The spin of six strongly repelling electrons on a seven-site cluster with 13 bonds

The seven sites have one orbital each, and the 13 bonds are 1–2–3–4–5, 6–7, 1–6, 1–7, 2–4, 2–5, 2–6, 2–7, 3–5 and 3–6. The Hamiltonian is H = −t Σ hᵢⱼ + U Σ nᵢ↑nᵢ↓, where hᵢⱼ = Σσ (c†ᵢσ cⱼσ + h.c.) hops along a bond. Here t = −1, so energies are in units of |t|.

This finite Hubbard model holds six electrons, and E(S) is its lowest energy with total spin S. Which spin does the ground state have at large U, and from which U on can that be proved?

Each U that suffices for the proof is rounded up, as are bounds marked ≤, and any U up to which a trial state wins is rounded down. Ratios and percentages come from the printed numbers.

The one-electron levels are −1.73205, −1.59774, −1 (twice), −0.31955, 1.73205 and 3.91729. The fully polarized state fills the lowest six, for an energy of −3.9173 at any U. There is one hole, and the product of the matrix elements −t is positive around every loop, so Nagaoka's theorem puts that state among the lowest at U = ∞. Let T be the hopping, P project on states with no doubly occupied site, and Q = 1 − P. At U = ∞ only PTP is left.

S | multiplets in P | in Q | lowest of T | lowest of PTP
0 | 35 | 455 | −8.6596 | −3.6615
1 | 63 | 525 | −8.6596 | −3.7470
2 | 35 | 105 | −7.3814 | −3.8345
3 | 7 | 0 | −3.9173 | −3.9173

The septet wins at U = ∞, and since that state feels no repulsion, its energy E* ≈ −3.9173 is an upper bound at every U. For another spin, let γ be the height of PTP above E*, and κ the depth of T below E*, so that Q(H − E*)Q ≥ U − κ. With B = QTP, the Schur complement shows that this spin lies above E* once U > κ + ‖B(PTP − E*)⁻¹B†‖, and more crudely once U > κ + ‖B‖²/γ. For S = 2 the crude value is about 3.4641 + 17.38/0.0828. Keeping all of QHQ gives the exact U at which the spin passes E*. Each value is rounded up and verified (0.5 s in all), and covers every larger U.

S | κ | γ | ‖B‖² | U that suffices: crude | with the resolvent | with all of QHQ
0 | 4.7423 | 0.2558 | 25.61 | 105 | 45.4 | 39.7
1 | 4.7423 | 0.1703 | 23.17 | 141 | 49.5 | 43.8
2 | 3.4641 | 0.0828 | 17.38 | 214 | 53.7 | 49.2

So the ground state is a septet for every U ≥ 49.2. The crude test asks for 4.3 times that, and the resolvent for 1.09 times. Trial states show where full polarization fails. Moving the top electron to the lowest orbital with its spin reversed gains 3.4641, and costs U times the double occupancy Σ⟨nᵢ↑⟩⟨nᵢ↓⟩ = 4×0.702×0.053 + 2×0.735×0.394 ≈ 0.728. A Gutzwiller factor g on the doubly occupied amplitudes trades one for the other.

g | ⟨T⟩ − E* ≤ | double occupancy ≤ | beats E* for U <
1 | −3.4641 | 0.72833 | 4.75
0.7 | −3.2919 | 0.56779 | 5.79
0.5 | −2.8016 | 0.40128 | 6.98
0.3 | −1.7170 | 0.19439 | 8.83
0.2 | −0.9059 | 0.09686 | 9.35
0.1 | 0.0272 | 0.02611 | never

The best state with one reversed spin beats E* up to U = 49.1. The threshold for full polarization therefore lies between 49.1 and 49.2. The table's best Gutzwiller state gets to 19% of the latter. Uncertified values of E(S) − E*, for the spins that depend on U, are:

U | S = 0 | S = 1 | S = 2
1 | −3.747 | −3.750 | −2.778
2 | −2.970 | −2.977 | −2.188
5 | −1.598 | −1.582 | −1.046
10 | −0.745 | −0.664 | −0.383
20 | −0.250 | −0.209 | −0.131
50 | 0.053 | 0.022 | 0.001
100 | 0.155 | 0.096 | 0.043

Other electron numbers N < 7 go the same way.

N | E* | other S | κ | γ | ‖B‖² | U with the resolvent | with all of QHQ
2 | −3.3298 (S = 1) | 0 | 0.1343 | 0.1094 | 16.74 | 3.92 | 0.46
3 | −4.3298 (S = 3/2) | 1/2 | 0.7320 | 0.2911 | 18.34 | 7.77 | 4.02
4 | −5.3298 (S = 2) | 0 | 1.3298 | 0.6826 | 25.19 | 7.09 | 2.49
4 | the same | 1 | 0.7320 | 0.2875 | 18.57 | 7.06 | 3.26
5 | −5.6493 (S = 5/2) | 1/2 | 2.0103 | 0.3130 | 24.72 | 14.7 | 10.1
5 | the same | 3/2 | 1.4125 | 0.1448 | 18.05 | 19.7 | 15.9